Landau levels with both Rashba and Dresselhaus coupling

An electron in the continuum plane has H = ½π² + (σ_xπ_y − σ_yπ_x) + ½(σ_xπ_x − σ_yπ_y) − 0.125σ_z, with π = p + 0.25(−y, x) for a field B = 0.5, Pauli matrices σ and ħ = m = e = 1. With n the Landau index, the parity (−1)ⁿσ_z is conserved. Enclose E, the lowest Landau level of parity −1.

Bounds, including intermediate ones, are rounded outwards (lower ones down, upper ones up). Relative gaps and percentages come from the printed numbers.

The state (n, σ_z) has energy ½(n + ½) − 0.125σ_z. The Rashba term joins (n, ↑) to (n + 1, ↓), with the squared element 2·0.5·1²(n + 1) = (n + 1). The Dresselhaus term joins (n, ↓) to (n + 1, ↑), with 0.25(n + 1). The sector is a chain with energies aᵢ and bonds bᵢ from i to i + 1:
i | n, spin | aᵢ | bᵢ²
0 | 0, ↓ | 0.375 | 0.25
1 | 1, ↑ | 0.625 | 2
2 | 2, ↓ | 1.375 | 0.75
3 | 3, ↑ | 1.625 | 4
4 | 4, ↓ | 2.375 | 1.25
5 | 5, ↑ | 2.625 | 6
6 | 6, ↓ | 3.375 | 1.75
7 | 7, ↑ | 3.625 | 8
8 | 8, ↓ | 4.375 | 2.25
9 | 9, ↑ | 4.625 | 10
10 | 10, ↓ | 5.375 | 2.75
11 | 11, ↑ | 5.625 | 12
12 | 12, ↓ | 6.375 | 3.25
13 | 13, ↑ | 6.625 | 14

Completing the square on the lowering operator leaves 0.25 − 0.125 − 2 = −1.875 for ↑ and 0.25 + 0.125 − 0.5 = −0.125 for ↓, so H ≥ −1.875.

Cutting the chain gives upper bounds. For lower bounds, Cauchy–Schwarz trades each bond b of the tail for shifts −w and −b²/w of its two sites. If the tail then stays above ε, there are at most as many levels below ε as negative pivots dᵢ = aᵢ − ε − bᵢ²/dᵢ₊₁.

Keep 6 sites, with w alternating between 2 and 0.69 from b₅ on. Site 6 becomes 3.375 − 0.69 − 6/2 ≥ −0.315, and site 7 becomes 3.625 − 2 − 1.75/0.69 ≥ −0.912. Every two sites these rise by 0 and 0.28. At ε = −0.917:
  d₅ = 3.542 − 2 ≈ 1.542
  d₄ = 3.292 − 1.25/1.542 ≈ 2.4813645
  d₃ = 2.542 − 4/2.4813645 ≈ 0.9299837
  d₂ = 2.292 − 0.75/0.9299837 ≈ 1.485534
  d₁ = 1.542 − 2/1.485534 ≈ 0.19568
  d₀ = 1.292 − 0.25/0.19568 ≈ 0.014
With no negative pivots, E ≥ −0.917. The plain cut at ε = −0.862 has
  d₅ = 3.487
  d₄ = 3.237 − 1.25/3.487 ≈ 2.8785
  d₃ = 2.487 − 4/2.8785 ≈ 1.0974
  d₂ = 2.237 − 0.75/1.0974 ≈ 1.55357
  d₁ = 1.487 − 2/1.55357 ≈ 0.19964
  d₀ = 1.237 − 0.25/0.19964 ≈ −0.015
With one negative pivot, E ≤ −0.862.

Keep 12 sites, with w alternating between 2 and 0.59 from b₁₁ on. Site 12 becomes 6.375 − 0.59 − 12/2 ≥ −0.215000, and site 13 becomes 6.625 − 2 − 3.25/0.59 ≥ −0.883475. Every two sites these rise by 0 and 0.15. At ε = −0.896099:
  d₁₁ = 6.521099 − 2 ≈ 4.521099
  d₁₀ = 6.271099 − 2.75/4.521099 ≈ 5.66283981
  d₉ = 5.521099 − 10/5.66283981 ≈ 3.75520056
  d₈ = 5.271099 − 2.25/3.75520056 ≈ 4.67192994
  d₇ = 4.521099 − 8/4.67192994 ≈ 2.80874455
  d₆ = 4.271099 − 1.75/2.80874455 ≈ 3.64804483
  d₅ = 3.521099 − 6/3.64804483 ≈ 1.87638237
  d₄ = 3.271099 − 1.25/1.87638237 ≈ 2.60492348
  d₃ = 2.521099 − 4/2.60492348 ≈ 0.98554526
  d₂ = 2.271099 − 0.75/0.98554526 ≈ 1.51009894
  d₁ = 1.521099 − 2/1.51009894 ≈ 0.1966825
  d₀ = 1.271099 − 0.25/0.1966825 ≈ 0.000015
With no negative pivots, E ≥ −0.896099. The plain cut at ε = −0.896084 has
  d₁₁ = 6.521084
  d₁₀ = 6.271084 − 2.75/6.521 ≈ 5.8494
  d₉ = 5.521084 − 10/5.8494 ≈ 3.8115
  d₈ = 5.271084 − 2.25/3.8115 ≈ 4.680765
  d₇ = 4.521084 − 8/4.680765 ≈ 2.811962
  d₆ = 4.271084 − 1.75/2.811962 ≈ 3.648743
  d₅ = 3.521084 − 6/3.648743 ≈ 1.876682
  d₄ = 3.271084 − 1.25/1.876682 ≈ 2.6050148
  d₃ = 2.521084 − 4/2.6050148 ≈ 0.9855841
  d₂ = 2.271084 − 0.75/0.9855841 ≈ 1.5101139
  d₁ = 1.521084 − 2/1.5101139 ≈ 0.1966806
  d₀ = 1.271084 − 0.25/0.1966806 ≈ −0.000012
With one negative pivot, E ≤ −0.896084.

In exact arithmetic, with gaps relative to the cyclotron energy 0.5:
sites | first w | lower | upper | relative gap | seconds
1 | 1.9 | −1.6 | 0.4 | 4.0 | 0.02
2 | 2 | −1.6 | 0.0 | 3.2 | 0.04
3 | 1.2 | −1.11 | −0.62 | 0.98 | 0.04
4 | 2 | −1.06 | −0.72 | 0.68 | 0.03
5 | 0.82 | −0.918 | −0.836 | 0.16 | 0.03
6 | 2 | −0.917 | −0.862 | 0.11 | 0.03
8 | 2 | −0.8976 | −0.8920 | 0.011 | 0.04
10 | 2 | −0.89617 | −0.89582 | 7.0e-4 | 0.03
12 | 2 | −0.896099 | −0.896084 | 3.0e-5 | 0.04
15 | 0.58 | −0.896096249 | −0.896096216 | 6.6e-8 | 0.04

The eigenstate's weights on sites 0 to 11 are about 0.0464, 0.2999, 0.2630, 0.2031, 0.1197, 0.0425, 0.0192, 0.0042, 0.0016, 2.5e-4, 7.6e-5 and 9.4e-6 (uncertified). They give ⟨σ_z⟩ ≈ 0.100. Second-order perturbation theory from site 0 gives 0.375 − 0.25/0.25 ≈ −0.625, which is above the best upper bound by 54% of 0.5.

The first three levels of each parity:
parity | level | lower | upper
+1 | 1 | −0.91224 | −0.91223
+1 | 2 | −0.50132 | −0.50131
+1 | 3 | −0.05809 | −0.05808
−1 | 1 | −0.89610 | −0.89609
−1 | 2 | −0.39741 | −0.39740
−1 | 3 | 0.14131 | 0.14132
The ground level has parity +1, and the first gap lies between 0.01613 and 0.01615, against 0.25 without spin–orbit coupling.